A bound from hypervirial identities for a quadratic-plus-quartic potential in three dimensions

(a) A particle in three dimensions has H = −∇² + V with V = r⁴/4 + r²/4 (ħ²/2m = 1). E₀ is its lowest energy with angular momentum ℓ = 1. Bound E₀ from below using only the relations between the moments of an eigenstate.
(b) As in (a), with V = r⁴/2 + r²/4.
(c) As in (a), with V = 4r⁴ + r²/4.

Bounds are rounded outwards (lower ones down, upper ones up). Gaps and percentages come from the rounded numbers as printed.

(a) Writing ψ = rYf(r), with Y a spherical harmonic, makes f a radial function in 5 dimensions, with ∇²f = f″ + 4f′/r and weight r⁴.

In an eigenstate the commutator of H with rⁿ⁺¹ d/dr averages to zero. Eliminating f′² by the equation of motion leaves E⟨rⁿ⟩ = ⟨rⁿV + rⁿ⁺¹V′/(2n + 2)⟩ − (n(n − 3)(n + 3)/(4(n + 1)))⟨rⁿ⁻²⟩. A combination of these reads E⟨w⟩ = ⟨wU⟩, and if its weight w(r) is positive then E ≥ inf U.

Here
  n = 2: E⟨r²⟩ = ⟨5r⁶/12 + r⁴/3 + 5/6⟩
The weight w = r² gives wU = 5r⁶/12 + r⁴/3 + 5/6, and
  r²(U − 4/3) = 5r⁶/12 + r⁴/3 − 4r²/3 + 5/6 = (r² − 4/5)²(5r²/12 + 1) + 29/150 ≥ 0
so E₀ ≥ 4/3 > 1.333.

Add
  n = 4: E⟨r⁴⟩ = ⟨7r⁸/20 + 3r⁶/10 − 7r²/5⟩
  n = 6: E⟨r⁶⟩ = ⟨9r¹⁰/28 + 2r⁸/7 − 81r⁴/14⟩
The weight w = r⁶ − 6r⁴ + 11r² = r²(r² − 3)² + 2r² gives wU = 9r¹⁰/28 − 127r⁸/70 + 167r⁶/60 − 89r⁴/42 + 42r²/5 + 55/6, and
  r²(r⁴ − 6r² + 11)(U − 5/2) = 9r¹⁰/28 − 127r⁸/70 + 17r⁶/60 + 541r⁴/42 − 191r²/10 + 55/6 = (r² − 1)²[(r² − 10/3)²(9r²/28 + 83/210) + (121/210)(r² − 95/33)²] + 13r⁴/105 + 113r²/70 ≥ 0
so E₀ ≥ 5/2 = 2.5.

Upper bound. The mean energy of any trial state is at least E₀. The state f = e^(−ar²/2) has ⟨rⁿ⁺²⟩/⟨rⁿ⟩ = (n + 5)/(2a), and kinetic energy 5a/2. So ⟨H⟩ = 5a/2 + 35/(16a²) + 5/(8a), which has a minimum near a = 1.27, and a = 4/3 gives E₀ ≤ 10/3 + 315/256 + 15/32 = 3865/768 < 5.033.

So 2.500 ≤ E₀ ≤ 5.033, a gap of 51% of the height above the bottom of the well. Numerically (uncertified) E₀ ≈ 4.9914. On the same scale the lower bounds 1.333 and 2.500 miss it by 73% and 50%, and the upper by 0.83%.

(b) Here
  n = 2: E⟨r²⟩ = ⟨5r⁶/6 + r⁴/3 + 5/6⟩
The weight w = r² gives wU = 5r⁶/6 + r⁴/3 + 5/6, and
  r²(U − 14/9) = 5r⁶/6 + r⁴/3 − 14r²/9 + 5/6 = (r² − 2/3)²(5r²/6 + 13/9) + 31/162 ≥ 0
so E₀ ≥ 14/9 > 1.555.

Add
  n = 4: E⟨r⁴⟩ = ⟨7r⁸/10 + 3r⁶/10 − 7r²/5⟩
  n = 6: E⟨r⁶⟩ = ⟨9r¹⁰/14 + 2r⁸/7 − 81r⁴/14⟩
The weight w = r⁶ − 5r⁴ + 8r² = r²(r² − 5/2)² + 7r²/4 gives wU = 9r¹⁰/14 − 45r⁸/14 + 31r⁶/6 − 131r⁴/42 + 7r² + 20/3, and
  r²(r⁴ − 5r² + 8)(U − 3) = 9r¹⁰/14 − 45r⁸/14 + 13r⁶/6 + 499r⁴/42 − 17r² + 20/3 = (r² − 2/3)²[(r² − 3)²(9r²/14 + 127/112) + (41/112)(r² − 1/3)²] + (r² − 25/18)² + 139/756 ≥ 0
so E₀ ≥ 3.

Upper bound. The state f = e^(−ar²/2) has ⟨rⁿ⁺²⟩/⟨rⁿ⟩ = (n + 5)/(2a), and kinetic energy 5a/2. So ⟨H⟩ = 5a/2 + 35/(8a²) + 5/(8a), which has a minimum near a = 1.57, and a = 3/2 gives E₀ ≤ 15/4 + 35/18 + 5/12 = 55/9 < 6.112.

So 3.000 ≤ E₀ ≤ 6.112, a gap of 51% of the height above the bottom of the well. Numerically (uncertified) E₀ ≈ 6.0540. On the same scale the lower bounds 1.555 and 3.000 miss it by 74% and 50%, and the upper by 0.96%.

(c) Here
  n = 2: E⟨r²⟩ = ⟨20r⁶/3 + r⁴/3 + 5/6⟩
The weight w = r² gives wU = 20r⁶/3 + r⁴/3 + 5/6, and
  r²(U − 49/16) = 20r⁶/3 + r⁴/3 − 49r²/16 + 5/6 = (r² − 3/8)²(20r²/3 + 16/3) + 1/12 ≥ 0
so E₀ ≥ 49/16 > 3.0.

Add
  n = 4: E⟨r⁴⟩ = ⟨28r⁸/5 + 3r⁶/10 − 7r²/5⟩
  n = 6: E⟨r⁶⟩ = ⟨36r¹⁰/7 + 2r⁸/7 − 81r⁴/14⟩
The weight w = r⁶ − 3r⁴ + 5r²/2 = r²(r² − 3/2)² + r²/4 gives wU = 36r¹⁰/7 − 578r⁸/35 + 473r⁶/30 − 104r⁴/21 + 21r²/5 + 25/12, and
  r²(2r⁴ − 6r² + 5)(U − 6) = 72r¹⁰/7 − 1156r⁸/35 + 293r⁶/15 + 548r⁴/21 − 108r²/5 + 25/6 = (r² − 3/8)²[(72/7)r²(r² − 2)² + (554/35)(r² − 4/3)² + 47r²/280 + 53/63] + 671r²/2560 + 613/6720 ≥ 0
so E₀ ≥ 6.

Upper bound. The state f = e^(−ar²/2) has ⟨rⁿ⁺²⟩/⟨rⁿ⟩ = (n + 5)/(2a), and kinetic energy 5a/2. So ⟨H⟩ = 5a/2 + 35/a² + 5/(8a), which has a minimum near a = 3.06, and a = 3 gives E₀ ≤ 15/2 + 35/9 + 5/24 = 835/72 < 11.6.

So 6.0 ≤ E₀ ≤ 11.6, a gap of 49% of the height above the bottom of the well. Numerically (uncertified) E₀ ≈ 11.49. On the same scale the lower bounds 3.0 and 6.0 miss it by 74% and 48%, and the upper by 0.96%.